Sturmian bounds for H₁₂¹¹⁺ as a hexagon with spokes

Nuclei 1–6 (charge 1) are at height z = 0, 0.6 from the z axis, at azimuths 0°, 60°, …, 300°; nuclei 7–12 (charge 1) are at height z = 0, 1.32 from the z axis, at azimuths 0°, 60°, …, 300°. They are held fixed. An electron in ℝ³, at distances r₁, …, r₁₂ from them, has H = −½Δ − 1/r₁ − … − 1/r₁₂ in atomic units. We enclose its ground energy E.

Bounds are rounded outwards (lower ones down, upper ones up), and the ratios Mv/v up for E's lower bound and down for its upper one. Gaps and percentages of −E come from the printed bounds.

The point group D₆h makes the sites within {1–6} and {7–12} equivalent. The table gives the distances Rᵢⱼ, the potential of the other charges Zⱼ, and ⟨H⟩ (rounded up) in each nucleus's own 1s orbital. Distances, overlaps and matrices are shown rounded, but used unrounded.
site | to 1–6 | to 7–12 | Σ Zⱼ/Rᵢⱼ | 1s energy
1 | 0.6 (×2), 1.04 (×2), 1.2 | 0.72, 1.14 (×2), 1.70 (×2), 1.92 | 10.9 | −8.07
7 | 0.72, 1.14 (×2), 1.70 (×2), 1.92 | 1.32 (×2), 2.29 (×2), 2.64 | 7.60 | −6.72
Site 1 gives E ≤ −8.07, and merging all 12 units of charge gives E ≥ −72.

In the inner product of −½Δ + k²/2, k/rᵢ = Σₙ Pᵢₙ/n, where Pᵢₙ projects on the n² Sturmians of shell n about site i (hydrogen orbitals, all with exponent k). So H ≥ −k²/2 exactly when K = Σ ZᵢPᵢₙ/n is at most k (Birman–Schwinger). Past shell N, replacing 1/n by 1/(N+1) raises K and gives a lower bound on E, while replacing it by 0 gives an upper bound. As Σₙ Pᵢₙ = 1, either leaves a finite matrix.

For N = 1, K ≤ 6 + ½Σ ZᵢPᵢ₁, and that sum's nonzero eigenvalues are those of Mᵢⱼ = S(Rᵢⱼ)Zⱼ, with the overlap S(R) = (1+kR)e^(−kR). For a positive v, the top one lies between the least and greatest (Mv)ᵢ/vᵢ (Collatz–Wielandt). At k = 6.7, S(0.6) = 0.090, S(0.72) = 0.047, S(1.04) = 0.0075, S(1.14) = 0.0040, S(1.2) = 0.0029, S(1.32) = 0.0014 and the rest are under 0.0005. Here are M, with its columns summed over equivalent sites, and a v:
M | 1–6 | 7–12 | v | Mv/v
1 | 1.198 | 0.055 | 1 | 1.254
7 | 0.055 | 1.003 | 1 | 1.059
So K ≤ 6 + 1.254/2 ≤ 6.7, and E ≥ −22.445.
For the upper bound, K ≥ Σ ZᵢPᵢ₁. At k = 2.85, S(0.6) = 0.490, S(0.72) = 0.392, S(1.04) = 0.205, S(1.14) = 0.163, S(1.2) = 0.145, S(1.32) = 0.111, S(1.70) = 0.046, S(1.92) = 0.027, S(2.29) = 0.011 and S(2.64) = 0.0046. Here are M, with its columns summed over equivalent sites, and a v:
M | 1–6 | 7–12 | v | Mv/v
1 | 2.535 | 0.837 | 2 | 2.953
7 | 0.837 | 1.248 | 1 | 2.923
So K reaches 2.923 ≥ 2.85, and E ≤ −4.06125.

For N = 2, K ≤ 4 + Σ Zᵢ(2Pᵢ₁/3 + Pᵢ₂/6). The ground state is positive, hence symmetric, which leaves 6 functions: the 1s, the 2s and the 2p that points away from the centroid, each summed over equivalent sites and divided by the root of their number. With w = kR, overlaps along a bond are e^(−w) times −2w²/3 (1s, 2s), 1+w−2w²/3+w³/3 (2s, 2s), 2w(1+w)/3 (1s, facing 2p), w(1+w−w²)/3 (2s, facing 2p), 1+w−w³/3 (parallel 2pσ) and 1+w+w²/3 (2pπ). At k = 5.3, let G be the Gram matrix, and d be 5.3 − 4 divided by 2Zᵢ/3 or Zᵢ/6. Then G ≤ diag(d) proves K ≤ k.
G | 1s on 1–6 | 2s on 1–6 | 2p on 1–6 | 1s on 7–12 | 2s on 7–12 | 2p on 7–12 | d
1s on 1–6 | 1.413 | −0.771 | −0.590 | 0.142 | −0.343 | −0.405 | 1.95
2s on 1–6 | −0.771 | 2.133 | 0.690 | −0.343 | 0.624 | 0.583 | 7.8
2p on 1–6 | −0.590 | 0.690 | 2.075 | 0.263 | −0.237 | −0.221 | 7.8
1s on 7–12 | 0.142 | −0.343 | 0.263 | 1.015 | −0.061 | −0.035 | 1.95
2s on 7–12 | −0.343 | 0.624 | −0.237 | −0.061 | 1.170 | 0.093 | 7.8
2p on 7–12 | −0.405 | 0.583 | −0.221 | −0.035 | 0.093 | 1.088 | 7.8
diag(d) − G has the positive pivots 0.537, 4.56, 4.56, 0.831, 5.97 and 5.81, so E ≥ −14.045.

More shells, with k tuned, give these bounds in interval arithmetic. Only functions invariant under D₆h are needed, as the ground state is positive.
N | functions | tail 12/(N+1) | lower | upper | gap/(−E) | time
1 | 2 | 6 | −21.9 | −4.1 | 159% | 20 ms
2 | 6 | 4 | −13.6 | −6.8 | 61% | 10 ms
3 | 14 | 3 | −11.8 | −8.8 | 27% | 10 ms
4 | 26 | 12/5 | −11.4 | −10.1 | 12% | 10 ms
6 | 68 | 12/7 | −11.21 | −11.08 | 1.2% | 20 ms
8 | 140 | 4/3 | −11.187 | −11.157 | 0.27% | 50 ms
12 | 406 | 12/13 | −11.1814 | −11.1746 | 0.061% | 0.2 s
16 | 888 | 12/17 | −11.1801 | −11.1770 | 0.028% | 1.0 s
20 | 1650 | 4/7 | −11.1796 | −11.1778 | 0.016% | 3.4 s
From N = 12 to 20 the gap falls like N^−2.6. The upper bound passes site 1's −8.07 by N = 3. An uncertified Ritz calculation in 552 Gaussians gives −11.1786.

A cut only misprices the weight beyond it. Here, uncertified, are the N = 20 trial state's weights ⟨Pᵢₙ⟩ in percent, the Gaussians' ⟨1/rᵢ⟩ = −∂E/∂Zᵢ, and the same derivative of the N = 2 lower bound.
site | n=1 | 2 | 3 | 4 | 5 | 6 | n>6 | ⟨1/rᵢ⟩ | at N=2
1 | 20.3 | 35.8 | 29.1 | 11.4 | 2.3 | 0.5 | 0.6 | 1.46 | 2.06
7 | 1.3 | 8.0 | 22.9 | 31.7 | 22.4 | 8.9 | 4.8 | 0.780 | 1.41
So ⟨−½Δ⟩ ≈ −11.18 + 6×1.46 + 6×0.780 ≈ 2.3. Cutting only some sites from 16 shells to 2 drops the lower bound from −11.19 to −12.88 for {7–12} (15% of −E) and −11.49 for {1–6} (2.7%).

Taking one nucleus away, with the others fixed, releases its repulsion less the rise in E:
removed | N | new E | repulsion lost | net energy released
1 | 9 | [−9.900, −9.881] | [10.9236, 10.9237] | [9.625, 9.646]
7 | 9 | [−10.441, −10.424] | [7.6011, 7.6012] | [6.845, 6.865]
Losing nucleus 1 provably releases most among these.